Handy–Bessis bounds for the well 0.25x⁴ − 0.5x³ + 2x²

A particle on the whole line has H = ½p² + V, with V = 0.25x⁴ − 0.5x³ + 2x² and ħ = m = 1. Bound the lowest level, E₀.

Bounds, including derived ones, are rounded outwards (lower ones down, upper ones up). Widths come from the printed numbers, and keep two significant digits.

The lowest state has no node, so μₜ = ∫xᵗψ dx are the moments of a positive measure. For a test function h, (H − E)h = R with
  R = −0.5h″ + (0.25x⁴ − 0.5x³ + 2x² − E)h.
At E = E₀, ∫Rψ dx = 0. Taking h = xᵗ gives
  0.25μₜ₊₄ − 0.5μₜ₊₃ + 2μₜ₊₂ − Eμₜ − 0.5t(t − 1)μₜ₋₂ = 0
With μ₀ = 1, in terms of E, μ₁, μ₂ and μ₃,
  μ₄ = 4E − 8μ₂ + 2μ₃
  μ₅ = 8E + 4Eμ₁ − 16μ₂ − 4μ₃
  μ₆ = 4 − 16E + 8Eμ₁ + 32μ₂ + 4Eμ₂ − 24μ₃
  μ₇ = 8 − 96E + 12μ₁ − 16Eμ₁ + 192μ₂ + 8Eμ₂ − 16μ₃ + 4Eμ₃

Their Hankel matrix must be positive. For instance,
  μ₂μ₄ − μ₃² = 4Eμ₂ − 8μ₂² + 2μ₂μ₃ − μ₃² ≥ 0
  μ₄μ₆ − μ₅² = 16E − 128E² − 32E²μ₁ − 32μ₂ + 512Eμ₂ + 16E²μ₂ + 8μ₃ − 64Eμ₃ − 16E²μ₁² + 64Eμ₁μ₂ + 48Eμ₁μ₃ − 512μ₂² − 32Eμ₂² + 128μ₂μ₃ + 8Eμ₂μ₃ − 64μ₃² ≥ 0
Where that fails, some h has R > 0, which the integral above forbids at E₀. At E = 0.5,
  h = x⁴ − 4x² + 7
  h″ = 12x² − 8
  R = 0.25x⁸ − 0.5x⁷ + x⁶ + 2x⁵ − 6.75x⁴ − 3.5x³ + 10x² + 0.5
R is positive, with minimum 0.50 at x = 0. As h > 0 too, the local energy E + R/h exceeds E, and E₀ > 0.5 (Barta).
At E = 1.4,
  h = x⁶ − 7x⁴ + x³ + 20x² − 2x − 17.3
  h″ = 30x⁴ − 84x² + 6x + 40
  R = 0.25x¹⁰ − 0.5x⁹ + 0.25x⁸ + 3.75x⁷ − 10.9x⁶ − 8.5x⁵ + 31.475x⁴ + 3.25x³ − 20.6x² − 0.2x + 4.22
R is positive, with minimum 0.25 at x ≈ 0.682. Here h changes sign at x ≈ −1.15 and 1.24. Kept only where h < 0, so that hR < 0, the test function is a trial state of energy below E, so E₀ < 1.4.
The table has the best bounds found as more moments are used, each with an exactly checked h. Diagonalization guides the search for E. The interval's width is relative to the first excitation energy, E₁ − E₀ ≈ 2.10.

moments up to | matrix size | E₀ | width | seconds
x⁴ | 3 | ≥ −0.1 | — | 0.02
x⁶ | 4 | ≥ −0.1 | — | 0.02
x⁸ | 5 | ≥ 0.67 | — | 0.02
x¹⁰ | 6 | [0.69, 1.31] | 0.30 | 0.03
x¹² | 7 | [0.95, 1.26] | 0.15 | 0.03
x¹⁴ | 8 | [0.97, 1.062] | 0.044 | 0.04
x¹⁶ | 9 | [1.014, 1.043] | 0.014 | 0.05
x²⁰ | 11 | [1.0257, 1.0283] | 0.0012 | 0.08
x²⁴ | 13 | [1.02730, 1.02755] | 1.2×10⁻⁴ | 0.1
x²⁸ | 15 | [1.027472, 1.027495] | 1.1×10⁻⁵ | 0.2
x³² | 17 | [1.0274848, 1.0274870] | 1.0×10⁻⁶ | 0.2
x⁴⁰ | 21 | [1.02748549, 1.02748551] | 9.5×10⁻⁹ | 0.4

Any positive factor may multiply both the measure and the test function, which changes the recursion. With moments up to x¹⁴, and factors scaled to the diagonalized state's size:

factor | E₀ | width
exp(−0.4x²) | [1.0260, 1.0307] | 0.0022
exp(−x²) | [1.02737, 1.027502] | 6.3×10⁻⁵
exp(−3x²) | [−209.8, 1.068] | 100

With the factor exp(−x²),
  R = −0.5h″ + 2xh′ + (0.25x⁴ − 0.5x³ + 1 − E)h
  0.25μₜ₊₄ − 0.5μₜ₊₃ + [(2t + 1) − E]μₜ − 0.5t(t − 1)μₜ₋₂ = 0
At E = 0.98,
  h = x⁴ + 4x³ + 10x + 110
  h′ = 4x³ + 12x² + 10
  h″ = 12x² + 24x
  R = 0.25x⁸ + 0.5x⁷ − 2x⁶ + 2.5x⁵ + 30.52x⁴ − 30.92x³ − 6x² + 8.2x + 2.2
R is positive, with minimum 0.27 at x ≈ −0.304. Also h > 0, so E₀ > 0.98.
At E = 1.05,
  h = x⁴ − 2x³ + x² − 3.5x − 29.7
  h′ = 4x³ − 6x² + 2x − 3.5
  h″ = 12x² − 12x + 2
  R = 0.25x⁸ − x⁷ + 1.25x⁶ − 1.375x⁵ + 2.275x⁴ + 2.95x³ − 2.05x² − 0.825x + 0.485
R is positive, with minimum 0.039 at x ≈ 0.479. Here h changes sign at x ≈ −1.76 and 3.07, so E₀ < 1.05.

moments up to | E₀ with this factor | width | seconds
x⁴ | ≥ 0.57 | — | 0.02
x⁶ | [0.94, 1.16] | 0.10 | 0.02
x⁸ | [0.994, 1.042] | 0.023 | 0.03
x¹⁰ | [1.0263, 1.0311] | 0.0023 | 0.04
x¹² | [1.0269, 1.0281] | 5.7×10⁻⁴ | 0.04
x¹⁴ | [1.02737, 1.027502] | 6.3×10⁻⁵ | 0.04
x¹⁶ | [1.027479, 1.027501] | 1.0×10⁻⁵ | 0.05
x²⁰ | [1.02748500, 1.02748559] | 2.8×10⁻⁷ | 0.08

Together, these bounds put E₀ in [1.02748549, 1.02748551]. E₀ is concave in the coefficient of x² in V, with slope ⟨x²⟩. The same method gives E₀ ≥ 0.9775228 at 1.8 and E₀ ≥ 1.0750107 at 2.2. The chords to E₀ ≤ 1.02748551 at 2 put ⟨x²⟩ in [0.237, 0.250], and diagonalization gives 0.243.

Perturbation theory about the oscillator 2x², whose lowest state is exp(−x²), multiplies that state by 1 + h₁ + h₂ + …, with
  h₁ = (24x − 9x² + 16x³ − 6x⁴)/192
  h₂ = (−8640x + 9810x² − 6480x³ + 6675x⁴ − 4032x⁵ + 2060x⁶ − 960x⁷ + 180x⁸)/368640
Its partial sums, of the terms as rounded, compare with the best bounds on E₀ as follows.

order | energy term | sum | (sum − nearer bound)/(E₁ − E₀)
0 and 1 | 67/64 ≈ 1.04688 | 1.04688 | 0.0092
2 | −109/4096 ≈ −0.02661 | 1.02027 | −0.0034
3 | 3069/262144 ≈ 0.01171 | 1.03198 | 0.0021
4 | ≈ −0.00787 | 1.02411 | −0.0016
5 | ≈ 0.00639 | 1.03050 | 0.0014
6 | ≈ −0.00603 | 1.02447 | −0.0014

Let E* be the lowest level for V = 0.25x⁴ − 0.5x³ + x². With test functions exp(−x²) h,
  R = −0.5h″ + 2xh′ + (0.25x⁴ − 0.5x³ − x² + 1 − E)h
  0.25μₜ₊₄ − 0.5μₜ₊₃ − μₜ₊₂ + [(2t + 1) − E]μₜ − 0.5t(t − 1)μₜ₋₂ = 0
  μ₄ = −4 + 4E + 4μ₂ + 2μ₃
  μ₅ = −8 + 8E − 12μ₁ + 4Eμ₁ + 8μ₂ + 8μ₃
  μ₆ = −28 + 32E − 24μ₁ + 8Eμ₁ + 12μ₂ + 4Eμ₂ + 24μ₃
At E = 0.69,
  h = x⁴ + 3x³ + 5x² + 3.2x + 19
  h′ = 4x³ + 9x² + 10x + 3.2
  h″ = 12x² + 18x + 10
  R = 0.25x⁸ + 0.25x⁷ − 1.25x⁶ − 4.7x⁵ + 6.46x⁴ + 6.23x³ − 3.45x² − 1.608x + 0.89
R is positive, with minimum 0.20 at x ≈ 0.427. Also h > 0, so E* > 0.69.
At E = 0.83,
  h = x⁴ − 2x³ − 4x² − 3x − 20
  h′ = 4x³ − 6x² − 8x − 3
  h″ = 12x² − 12x − 8
  R = 0.25x⁸ − x⁷ − x⁶ + 3.25x⁵ + 8.67x⁴ + 0.66x³ − 2.68x² − 0.51x + 0.6
R is positive, with minimum 0.26 at x ≈ 0.386. Here h changes sign at x ≈ −1.95 and 3.70, so E* < 0.83.
Moments up to x²⁰ put E* in [0.7410356, 0.7410371], and E* − E₀ in [−0.28644991, −0.28644839].